Lowest level of a nonomino with repulsive and attractive walls

· A B ·
C D E F
G H · ·
I · · ·

In the union of these 9 unit squares, a particle has the energy ∫|∇ψ|² + ∮αψ², so that ∂ψ/∂n + αψ = 0 on the boundary. Here α = −0.5 along the bottom of H and the bottom of EF; and α = 3 on every other wall. Bound the lowest eigenvalue λ, in the continuum, and decide its sign. Also bound s = ∫ψ² over the walls with α = −0.5, for the normalized ground state.

Bounds are rounded outwards (lower ones down, upper ones up). Gaps and the bounds on s come from the printed numbers.

A constant ψ gives λ ≤ (3×13 − 0.5×3)/9 = 25/6. Along a straight run of squares, the energy per unit probability is at least the lowest level of an interval with the same length and end coefficients.

direction | runs | length | α at the ends | level ≥
along x | AB, GH | 2 | 3, 3 | 1.421
along x | CDEF | 4 | 3, 3 | 0.455
along x | I | 1 | 3, 3 | 3.906
along y | ADH | 3 | −0.5, 3 | −0.206
along y | BE | 2 | −0.5, 3 | −0.096
along y | CGI | 3 | 3, 3 | 0.741
along y | F | 1 | −0.5, 3 | 0.536

No square's two runs are cheaper than D's, so slicing gives λ ≥ 0.249.

From above, try a piecewise bilinear ψ with these corner values:

 ·  1  3  1  ·
 0  4 11  6  2
 2  7  9 19  6
 1  4  1  ·  ·
 0  0  ·  ·  ·

Summed over A to I, ∫|∇ψ|² = (328 + 336 + 160 + 148 + 444 + 948 + 124 + 208 + 60)/6 = 1378/3 and ∫ψ² = (970 + 1158 + 460 + 2230 + 4722 + 2904 + 502 + 1090 + 84)/36 = 3530/9. The integral of ψ² is 1145/3 where α = −0.5 and 329/3 where α = 3. So λ ≤ 2151/1412 ≤ 1.524.

Hersch's method gives each shared edge its own number p, and adds p∫ψ² over that edge to the energy on one side and −p∫ψ² on the other, which changes nothing in total. Each square then separates into intervals with these Robin coefficients at their ends (α at walls), and λ is at least the lowest square's level. The table gives each interval's two coefficients and its ground state, with rounded constants and coordinates measured within the square, and adds up the exact levels, each rounded down.

square | x ends: ground state | y ends: ground state | level ≥
A | (3, −0.16): sin(1.08x + 0.35) | (−0.8, 3): sinh(0.340(1−y) + 0.11) | 1.162 − 0.116 = 1.046
B | (0.16, 3): sin(1.29(1−x) + 0.41) | (−1, 3): sinh(0.781(1−y) + 0.27) | 1.660 − 0.610 = 1.050
C | (3, −0.82): sinh(0.404x + 0.14) | (−0.13, 3): sin(1.10(1−y) + 0.35) | −0.163 + 1.213 = 1.050
D | (0.82, −0.64): sinh(0.571x + 0.86) | (0.76, 0.8): cos(1.17y − 0.57) | −0.326 + 1.376 = 1.050
E | (0.64, 0.51): cos(1.02x − 0.56) | (−0.5, 1): 1 + 1.00(1−y) | 1.044
F | (−0.51, 3): sin(0.718(1−x) + 0.24) | (−0.5, 3): sin(0.732(1−y) + 0.24) | 0.516 + 0.536 = 1.052
G | (3, −0.83): sinh(0.432x + 0.15) | (1.72, 0.13): sin(1.11y + 0.57) | −0.187 + 1.238 = 1.051
H | (0.83, 3): sin(1.57(1−x) + 0.48) | (−0.5, −0.76): cosh(1.20y − 0.45) | 2.475 − 1.431 = 1.044
I | (3, 3): sin(1.98x + 0.58) | (3, −1.72): sinh(1.69y + 0.64) | 3.906 − 2.848 = 1.058

Hence λ ≥ 1.044, set by E and H. Subdividing tightens this. Each row below uses the optimal p on its grid for the lower bound, and Rayleigh–Ritz with piecewise biquadratic functions for the upper one. The best trial state's kinetic energy is 1.15. Graded parts grow as 1:3:5:… from both ends.

parts per side | numbers p | functions | lower | upper | gap/kinetic energy | time
1 | 10 | 53 | 1.048 | 1.217 | 15% | 10 ms
2 equal | 56 | 177 | 1.107 | 1.191 | 7.3% | 20 ms
4 graded | 256 | 641 | 1.151 | 1.176 | 2.2% | 40 ms
8 graded | 1088 | 2433 | 1.1666 | 1.1730 | 0.56% | 0.1 s
16 graded | 4480 | 9473 | 1.1708 | 1.1726 | 0.16% | 0.8 s

The attraction is too weak to pull λ below zero, which slicing is the first to prove.

If α = −0.5 is changed to β, the old ground state shows that the new level is at most 1.1726 + (β + 0.5)s.

β | lower | upper | hence
−0.75 | 0.8648 | 0.8681 | s ≤ 1.24
−0.55 | 1.1166 | 1.1197 | s ≤ 1.12
−0.45 | 1.2192 | 1.2221 | s ≥ 0.932
−0.25 | 1.3865 | 1.3891 | s ≥ 0.855

The best biquadratic trial state has s = 1.02, with 91.6% along the bottom of EF and 8.4% along the bottom of H.